The mixture A₅B₃C₂ in a one-dimensional trap, with contact forces

Five bosons A of mass 4, three bosons B of mass 1 and two bosons C of mass 3 move in ℝ, each with p²/2m + ½mx² (ħ = ω = 1). A pair at distance r has V = 0.5δ(r) for AA, V = −0.25δ(r) for AB, V = −0.5δ(r) for AC, V = 0.25δ(r) for BB, V = 0.25δ(r) for BC and V = 0.25δ(r) for CC. E is the ground-state energy.

Bounds, including those on the pairs' levels, are rounded outwards (lower ones down, upper ones up). The gap and percentages come from the printed numbers.

The total mass is 20 + 3 + 6 = 29. Post's identity makes H − 1/2 a sum of pair terms ½wp² + ½kr² + V, with k = mm′/29 and w = (m + m′)²/(29mm′). For gδ(r) the lowest level is η√(wk), where 2Γ(¾ − η/2)/Γ(¼ − η/2) = −γ and γ = g/(w³k)^¼.
pair | number | k | w | √(wk) | γ | η | level ≥
AA | 10 | 16/29 | 4/29 | 0.27586 | 2.56326 | 1.14977 | 0.3171
AB | 15 | 4/29 | 25/116 | 0.1724 | −1.2969 | −0.7271 | −0.1254
AC | 10 | 12/29 | 49/348 | 0.24138 | −2.712137 | −3.64482 | −0.8798
BB | 3 | 1/29 | 4/29 | 0.068966 | 2.56326 | 1.14977 | 0.0792
BC | 6 | 3/29 | 16/87 | 0.13793 | 1.5697 | 1.01661 | 0.1402
CC | 1 | 9/29 | 4/29 | 0.2069 | 1.480 | 1.0001 | 0.2069
So E ≥ 0.5 + 10 × 0.3171 − 15 × 0.1254 − 10 × 0.8798 + 3 × 0.0792 + 6 × 0.1402 + 0.2069 = −5.7223.

The internal kinetic energy of A₅, B₃ and C₂ can be reshared, since any normalized mix of pᵢ − P/N, pⱼ − P′/N′ and two species' relative momentum is conjugate to r, with P and P′ their total momenta. A share s from N bosons of total mass M gives like pairs w = 4s/M, and n unlike pairs √w = Σ√(s(N − 1)²/Mn) + √((M + M′)²/29MM′n). A gives 0.231 (was 20/29) to AA, 0.092 (was 3/29) to AB and 0.677 (was 6/29) to AC; B gives 0.898 (was 20/29) to AB, 0.045 (was 3/29) to BB and 0.057 (was 6/29) to BC; C gives 0.961 (was 20/29) to AC, 0.008 (was 3/29) to BC and 0.031 (was 6/29) to CC (0.18 s to optimize).
pair | w, rounded down | √(wk) | γ | η | level ≥
AA | 0.231 × 1/5 ≥ 0.046200 | 0.1597 | 5.8218 | 1.3218 | 0.2110
AB | [√(0.092 × 4/75) + √(0.898 × 4/45) + √(529/26100)]² ≥ 0.24496 | 0.1838 | −1.178157 | −0.5646 | −0.1038
AC | [√(0.677 × 2/25) + √(0.961 × 1/60) + √(169/8700)]² ≥ 0.24865 | 0.32076 | −1.770447 | −1.49631 | −0.4800
BB | 0.045 × 4/3 ≥ 0.060000 | 0.045486 | 4.7855 | 1.28818 | 0.0585
BC | [√(0.057 × 2/9) + √(0.008 × 1/36) + √(3/116)]² ≥ 0.083099 | 0.09272 | 2.848 | 1.1762 | 0.1090
CC | 0.031 × 2/3 ≥ 0.020666 | 0.08008 | 6.145 | 1.3303 | 0.1065
Now E ≥ 0.5 + 10 × 0.2110 − 15 × 0.1038 − 10 × 0.4800 + 3 × 0.0585 + 6 × 0.1090 + 0.1065 = −2.8110.

From above take exp(−½Σar²), with a = 0.12 for AA, 0.22 for AB, 1 for AC, −0.011 for BB, 0.04 for BC and 0.1 for CC. A pair has ⟨r²⟩ = (1/2)R and ⟨δ⟩ = 1/√(πR), where R is its resistance in a network of conductances a. Modes within A have stiffness 5 × 0.12 + 3 × 0.22 + 2 × 1 = 3.26, within B have stiffness 5 × 0.22 − 3 × 0.011 + 2 × 0.04 = 1.147 and within C have stiffness 5 × 1 + 3 × 0.04 + 2 × 0.1 = 5.32. Energies are rounded up.
pair | R | (1/4)a(1/m + 1/m′) | (1/4)kR | ⟨V⟩ | all such pairs
AA | 2/3.26 ≈ 0.6135 | 0.0150 | 0.0847 | 0.3602 | 4.5990
AB | (4/5)/3.26 + (2/3)/1.147 + 1/3.534 ≈ 1.1096 | 0.0688 | 0.0383 | −0.1339 | −0.4020
AC | (4/5)/3.26 + (1/2)/5.32 + 1/10.22 ≈ 0.4372 | 0.1459 | 0.0453 | −0.4266 | −2.3540
BB | 2/1.147 ≈ 1.744 | −0.0055 | 0.0151 | 0.1069 | 0.3495
BC | (2/3)/1.147 + (1/2)/5.32 + 1/2.721 ≈ 1.043 | 0.0134 | 0.0270 | 0.1382 | 1.0716
CC | 2/5.32 ≈ 0.3759 | 0.0167 | 0.0292 | 0.2301 | 0.2760
With the centre of mass, E ≤ 4.0401.

So −2.8110 ≤ E ≤ 4.0401. The gap 6.8511 is 61% of the trial state's Σ|⟨V⟩| = 11.3, and resharing closed 30% of Post's. Gaussians of the unrounded widths overshoot the reshared levels by totals of 2.5273 for AA, 0.9509 for AB, 2.4089 for AC, 0.2163 for BB, 0.4567 for BC and 0.1665 for CC, leaving 0.1245 for the trial state's extra kinetic energy and rounding. Attraction wins, as E is below the free 5.

Changing only AB gives:
V for AB | A's share to AB | Post | reshared | upper
0.25δ(r) | 0.012 | −1.352 | 1.574 | 7.382
−0.125δ(r) | 0.031 | −3.776 | −0.928 | 4.989
−0.5δ(r) | 0.294 | −12.450 | −8.029 | 1.783